Magnetization curves of an Ising model on the pyrochlore lattice, with J₁, J₂, J₃ and J₄

The infinite pyrochlore lattice has sites (0,0,0), (1,1,0), (1,0,1), (0,1,1), repeated with periods (2,2,0), (2,0,2) and (0,2,2), with metric R² = x² + y² + z². Each site has a spin σ = ±1, and H = Σ J σᵢσⱼ, counting each pair once, with couplings labelled by symmetry class.

class | R² | example | pairs per site
1 | 2 | (0,0,0) to (1,1,0) | 3
2 | 6 | (0,0,0) to (2,−1,1) | 6
3 | 8 | (0,0,0) to (−2,2,0), no site at its midpoint | 3
4 | 10 | (0,0,0) to (−3,1,0) | 6

Bound the least energy per site E₀ at each magnetization M from 0 to 1, for (J₁, J₂, J₃, J₄) = (8, 2, 1, 1), (8, 1, 2, 2), (−12, 6, −7, 7) and (−4, 1, −1, 4).

With spatial averages M = ⟨σ⟩ and C = ⟨σᵢσⱼ⟩, the energy per site is E = 3J₁C₁ + 6J₂C₂ + 3J₃C₃ + 6J₄C₄. An inequality that holds in every state of a small cluster can be averaged over all the cluster's symmetry images. That makes it a linear constraint on these moments in any configuration, periodic or not. Below, a, b, c, … are the values on a cluster's sites, in order, and brackets give the classes of their pairs. Coexisting domains of two structures attain the chord between their points (M, E). Kanamori's method proves a chord to be E₀ by writing E minus the chord as a sum of nonnegative terms.

For (8, 2, 1, 1), E = 24C₁ + 12C₂ + 3C₃ + 6C₄. A search of periodic cells suggests these structures, with moments (M, C₁, C₂, C₃, C₄):
I: σ = −1 only where y ≡ 1 mod 2 (4-site cell); (0, −1/3, −1/3, 1, −1/3); E = −11
II: σ = −1 only at (0,0,0), (1,1,0), (0,2,2), (1,3,2), (1,1,4), with periods (2,0,2), (0,4,0), (−2,2,4) (12-site cell); (1/6, −2/9, −2/9, 2/3, −2/9); E = −22/3
III: σ = −1 only at (1,0,1), (0,1,1), (0,3,3), (0,1,5), with periods (2,0,2), (0,4,0), (−2,2,4) (12-site cell); (1/3, −1/9, −1/9, 2/3, −1/9); E = −8/3
IV: σ = −1 only where x − y + z ≡ 2 mod 4 (4-site cell); (1/2, 0, 0, 1, 0); E = 3
V: σ = −1 only where 5x + 3y + z ≡ 2, 6 mod 12 (12-site cell); (2/3, 1/3, 1/3, 2/3, 1/3); E = 16
VI: σ = −1 only where 5x − 3y + z ≡ 0 mod 12 (12-site cell); (5/6, 2/3, 2/3, 2/3, 2/3); E = 30
VII: σ = +1 everywhere; (1, 1, 1, 1, 1); E = 45

On the tetrahedron a (−1,−1,0), b (0,0,0), c (1,0,1), d (0,1,1) [ab, bc, bd, cd in class 1; ac, ad in 2], ⟨(a+b+c+d−1)²⟩ = 5 − 8M + 8C₁ + 4C₂ ≥ 1, as the sum is odd, so L₁ = 1 − 2M + 2C₁ + C₂ ≥ 0.
On the regular tetrahedron a (0,0,0), b (1,1,0), c (1,0,1), d (0,1,1) [all pairs in class 1], ⟨(a+b+c+d−1)²⟩ = 5 − 8M + 12C₁ ≥ 1, so L₂ = 1 − 2M + 3C₁ ≥ 0.
On a (3,−1,0), b (4,0,0), c (1,1,0), d (2,2,0), e (2,−1,1), f (1,0,1), g (4,1,1), k (3,2,1), add these lines, whose means follow the arrows:
  −(a + b + c + d + e + f + g + k) → −8M
  ab + ae + bg + cd + cf + dk + ef + gk → 8C₁
  af + ag + be + bk + ce + ck + df + dg → 8C₂
  ac + bd + eg + fk → 4C₃
  ad + ak + bc + bf + cg + de + ek + fg → 8C₄
Over 2⁸ states the least sum is −4, so L₃ = 1 − 2M + 2C₁ + 2C₂ + C₃ + 2C₄ ≥ 0.
Chord I–II is exact, as E − (22M − 11) = 6L₁ + 2L₂ + 3L₃ ≥ 0.
On the tetrahedron a (0,0,0), b (−3,1,0), c (−3,0,1), d (0,1,1) [ad, bc in 1; ab, ac, bd, cd in 4], ⟨(a+b+c+d−1)²⟩ = 5 − 8M + 4C₁ + 8C₄ ≥ 1, so L₄ = 1 − 2M + C₁ + 2C₄ ≥ 0.
On a (1,1,0), b (2,2,0), c (1,0,1), d (0,1,1), e (3,2,1), f (2,3,1), g (2,0,2), k (3,1,2), l (0,2,2), m (1,3,2), o (2,1,3), p (1,2,3), add:
  −3(a + b + c + d + e + f + g + k + l + m + o + p) → −36M
  ab + ac + ad + be + bf + cd + cg + dl + ef + ek + fm + gk + go + ko + lm + lp + mp + op → 18C₁
  ae + af + ag + al + bc + bd + bk + bm + ck + cl + co + dg + dm + dp + eg + em + eo + fk + fl + fp + gp + kp + lo + mo → 24C₂
  ak + am + bg + bl + ce + cp + df + do + ep + fo + gl + km → 12C₃
  ao + ap + bo + bp + cf + cm + de + dk + el + fg + gm + kl → 12C₄
Over 2¹² states the least sum is −10, so L₅ = 5 − 18M + 9C₁ + 12C₂ + 6C₃ + 6C₄ ≥ 0.
Chord II–III is exact, as E − (28M − 12) = 6L₁ + 2L₂ + (3/2)L₄ + (1/2)L₅ ≥ 0.
On the sites of L₃, add:
  −3(a + b + c + d + e + f + g + k) → −24M
  ab + ae + bg + cd + cf + dk + ef + gk → 8C₁
  af + ag + be + bk + ce + ck + df + dg → 8C₂
  ac + bd + eg + fk → 4C₃
  ad + ak + bc + bf + cg + de + ek + fg → 8C₄
Over 2⁸ states the least sum is −8, so L₆ = 2 − 6M + 2C₁ + 2C₂ + C₃ + 2C₄ ≥ 0.
Chord III–IV is exact, as E − (34M − 14) = 6L₁ + 2L₂ + 3L₆ ≥ 0.
On (0,0,0), (2,−1,1) [in class 2], L₇ = ⟨(1−a)(1−b)⟩ = 1 − 2M + C₂ ≥ 0.
On (0,0,0), (1,1,0) [in class 1], L₈ = ⟨(1−a)(1−b)⟩ = 1 − 2M + C₁ ≥ 0.
On the sites of L₃, add:
  −5(a + b + c + d + e + f + g + k) → −40M
  ab + ae + bg + cd + cf + dk + ef + gk → 8C₁
  af + ag + be + bk + ce + ck + df + dg → 8C₂
  ac + bd + eg + fk → 4C₃
  ad + ak + bc + bf + cg + de + ek + fg → 8C₄
Over 2⁸ states the least sum is −16, so L₉ = 4 − 10M + 2C₁ + 2C₂ + C₃ + 2C₄ ≥ 0.
Chord IV–V is exact, as E − (78M − 36) = 6L₇ + 18L₈ + 3L₉ ≥ 0.
On (0,0,0), (−3,1,0) [in class 4], L₁₀ = ⟨(1−a)(1−b)⟩ = 1 − 2M + C₄ ≥ 0.
On the sites of L₅, add:
  −9(a + b + c + d + e + f + g + k + l + m + o + p) → −108M
  ab + ac + ad + be + bf + cd + cg + dl + ef + ek + fm + gk + go + ko + lm + lp + mp + op → 18C₁
  ae + af + ag + al + bc + bd + bk + bm + ck + cl + co + dg + dm + dp + eg + em + eo + fk + fl + fp + gp + kp + lo + mo → 24C₂
  ak + am + bg + bl + ce + cp + df + do + ep + fo + gl + km → 12C₃
  ao + ap + bo + bp + cf + cm + de + dk + el + fg + gm + kl → 12C₄
Over 2¹² states the least sum is −46, so L₁₁ = 23 − 54M + 9C₁ + 12C₂ + 6C₃ + 6C₄ ≥ 0.
Chord V–VI is exact, as E − (84M − 40) = 6L₇ + (39/2)L₈ + 3L₁₀ + (1/2)L₁₁ ≥ 0.
On (0,0,0), (−2,2,0) [in class 3], L₁₂ = ⟨(1−a)(1−b)⟩ = 1 − 2M + C₃ ≥ 0.
Chord VI–VII is exact, as E − (90M − 45) = 12L₇ + 24L₈ + 6L₁₀ + 3L₁₂ ≥ 0.

So in a field, with energy E − hM, M = 0 for 0 < h < 22, M = 1/6 for 22 < h < 28, M = 1/3 for 28 < h < 34, M = 1/2 for 34 < h < 78, M = 2/3 for 78 < h < 84, M = 5/6 for 84 < h < 90 and M = 1 for h > 90. A linear program at fixed M also bounds E₀, starting from the range that the one-site moment leaves each term alone (Fréchet's inequalities). The table gives its bound at the M of I, II, III, IV, V and VI as larger clusters are admitted, and the worst gap there, relative to the 11 by which I beats a random arrangement with the same M, which has E = 0.

M | 0 | 1/6 | 1/3 | 1/2 | 2/3 | 5/6 | gap
each term alone (Fréchet) | −45 | −30 | −15 | 0 | 15 | 30 | 309%
plus L on ≤ 4 sites | −18 | −12 | −6 | 0 | 15 | 30 | 64%
plus L on ≤ 8 sites | −11 | −22/3 | −8/3 | 3 | 16 | 30 | 0
plus L on ≤ 12 sites | −11 | −22/3 | −8/3 | 3 | 16 | 30 | 0

For (8, 1, 2, 2), E = 24C₁ + 6C₂ + 6C₃ + 12C₄. The candidates are:
VIII: σ = −1 only where 2x + y ≡ 0, 1 mod 4 (8-site cell); (0, −1/3, 1/3, −1/3, −1/3); E = −12
IX: σ = −1 only where 4x + 3y + 2z ≡ 0, 3, 4, 7, 11 mod 12 (24-site cell); (1/6, −2/9, 2/9, −2/9, −2/9); E = −8
X: σ = −1 only at (1,1,−4), (3,2,−3), (2,3,−3), (2,0,−2), (0,3,−1), (0,0,0), (1,1,0), (3,2,1), (2,0,2), (1,2,3), (0,3,3), (1,1,4), (3,2,5), (2,0,6), (3,1,6), (0,3,7), with periods (4,0,0), (0,4,0), (0,0,12) (48-site cell); (1/3, −1/9, 5/18, −1/9, −1/9); E = −3
XI: σ = −1 only at (0,0,0), (2,3,1), (3,1,2), (1,2,3), with periods (4,0,0), (0,4,0), (0,0,4) (16-site cell); (1/2, 0, 1/2, 0, 0); E = 3
XII: σ = −1 only at (2,3,−3), (3,1,−2), (0,0,0), (2,3,1), (1,2,3), (0,0,4), (3,1,6), (1,2,7), with periods (4,0,0), (0,4,0), (0,0,12) (48-site cell); (2/3, 1/3, 1/2, 1/3, 1/3); E = 17
VI: M = 5/6, E = 32
VII: M = 1, E = 48

On the rectangle a (2,−2,0), b (3,−1,0), c (0,0,0), d (1,1,0) [ab, cd in 1; ac, bd in 3; ad, bc in 4], ⟨(a+b+c+d−1)²⟩ = 5 − 8M + 4C₁ + 4C₃ + 4C₄ ≥ 1, so L₁₃ = 1 − 2M + C₁ + C₃ + C₄ ≥ 0.
Chord VIII–IX is exact, as E − (24M − 12) = (9/2)L₂ + 3L₃ + (3/2)L₄ + 3L₁₃ ≥ 0.
Chord IX–X is exact, as E − (30M − 13) = (9/2)L₂ + 3L₄ + (1/2)L₅ + 3L₁₃ ≥ 0.
Chord X–XI is exact, as E − (36M − 15) = (9/2)L₂ + (3/2)L₄ + 3L₆ + 3L₁₃ ≥ 0.
Chord XI–XII is exact, as E − (84M − 39) = 18L₈ + 3L₉ + 6L₁₀ + 3L₁₂ ≥ 0.
Chord XII–VI is exact, as E − (90M − 43) = (39/2)L₈ + 9L₁₀ + (1/2)L₁₁ + 3L₁₂ ≥ 0.
Chord VI–VII is exact, as E − (96M − 48) = 6L₇ + 24L₈ + 12L₁₀ + 6L₁₂ ≥ 0.
So M = 0 for 0 < h < 24, M = 1/6 for 24 < h < 30, M = 1/3 for 30 < h < 36, M = 1/2 for 36 < h < 84, M = 2/3 for 84 < h < 90, M = 5/6 for 90 < h < 96 and M = 1 for h > 96. At M = 0 the linear program's bound, with Fréchet's inequalities always kept, drops from −12 to −18 without L₂, −13 without L₃, −14 without L₄ and −14 without L₁₃. No other single L matters there.

For (−12, 6, −7, 7), E = −36C₁ + 36C₂ − 21C₃ + 42C₄. The candidates are:
XIII: σ = +1 only where x + y − z ≡ 0 mod 8 (8-site cell); (−1/4, 1/2, 0, 0, −1/2); E = −39
XIV: σ = −1 only where x + y − z ≡ 0 mod 8 (8-site cell); (1/4, 1/2, 0, 0, −1/2); E = −39
IV: M = 1/2, E = −21
VII: M = 1, E = 21

On (3,−1,0), (0,0,0), (1,1,0) [bc in 1; ac in 3; ab in 4], (a+b−c)² ≥ 1 gives L₁₄ = 1 − C₁ − C₃ + C₄ ≥ 0.
On the tetrahedron a (0,1,1), b (0,0,0), c (3,−1,0), d (3,2,1) [ab in 1; bc, cd, da in 4], one of a = b, b ≠ c, c ≠ d, d ≠ a must fail. Their failure rates obey (1 − C₁)/2 + 3(1 + C₄)/2 ≥ 1, or L₁₅ = 2 − C₁ + 3C₄ ≥ 0.
On a (2,0,−2), b (0,2,−2), c (0,−1,−1), d (−1,0,−1), e (2,−2,0), f (−1,−1,0), g (0,0,0), k (1,1,0), l (−2,2,0), m (1,0,1), o (0,1,1), p (0,−2,2), r (−2,0,2), add:
  −2(cg + dg + fg + gk + gm + go) → −12C₁
  ac + ak + bd + bk + ce + ck + cm + dk + dl + do + em + fm + fo + fp + fr + lo + mp + or → 18C₂
  ab + ae + bl + ep + lr + pr − 2(ag + bg + eg + gl + gp + gr) → −6C₃
  ad + am + bc + bo + cp + dr + ef + ek + fl + kl + mr + op → 12C₄
Over 2¹³ states the least sum is −12, so L₁₆ = 2 − 2C₁ + 3C₂ − C₃ + 2C₄ ≥ 0.
Chord XIII–XIV is exact, as E + 39 = 9L₁₄ + 3L₁₅ + 12L₁₆ ≥ 0.
On the tetrahedron a (−1,0,−1), b (0,0,0), c (1,1,0), d (−2,2,0) [ab, bc in 1; ac, ad in 2; bd in 3; cd in 4], ⟨(a−b+c+d−1)²⟩ = 5 − 4M − 4C₁ + 4C₂ − 2C₃ + 2C₄ ≥ 1, so L₁₇ = 2 − 2M − 2C₁ + 2C₂ − C₃ + C₄ ≥ 0.
Chord XIV–IV is exact, as E − (72M − 57) = 3L₄ + 15L₁₀ + 3L₁₄ + 18L₁₇ ≥ 0.
Chord IV–VII is exact, as E − (84M − 63) = 6L₇ + 21L₁₀ + 6L₁₄ + 15L₁₇ ≥ 0.
So M = 1/4 for 0 < h < 72, M = 1/2 for 72 < h < 84 and M = 1 for h > 84. At M = 1/4 the linear program's bound drops from −39 to −42 without L₁₄. No other single L matters there.

For (−4, 1, −1, 4), E = −12C₁ + 6C₂ − 3C₃ + 24C₄. The candidates are:
XIII: M = −1/4, E = −18
XIV: M = 1/4, E = −18
VII: M = 1, E = 15

On (−1,−1,0), (0,0,0), (1,0,1) [ab, bc in 1; ac in 2], (a−b+c)² ≥ 1 gives L₁₈ = 1 − 2C₁ + C₂ ≥ 0.
Chord XIII–XIV is exact, as E + 18 = (9/8)L₁₄ + (51/8)L₁₅ + (15/8)L₁₆ + (3/8)L₁₈ ≥ 0.
Chord XIV–VII is exact, as E − (44M − 29) = 21L₁₀ + 2L₁₄ + L₁₇ + 4L₁₈ ≥ 0.
So M = 1/4 for 0 < h < 44 and M = 1 for h > 44.

The searches whose results were kept took 2 s.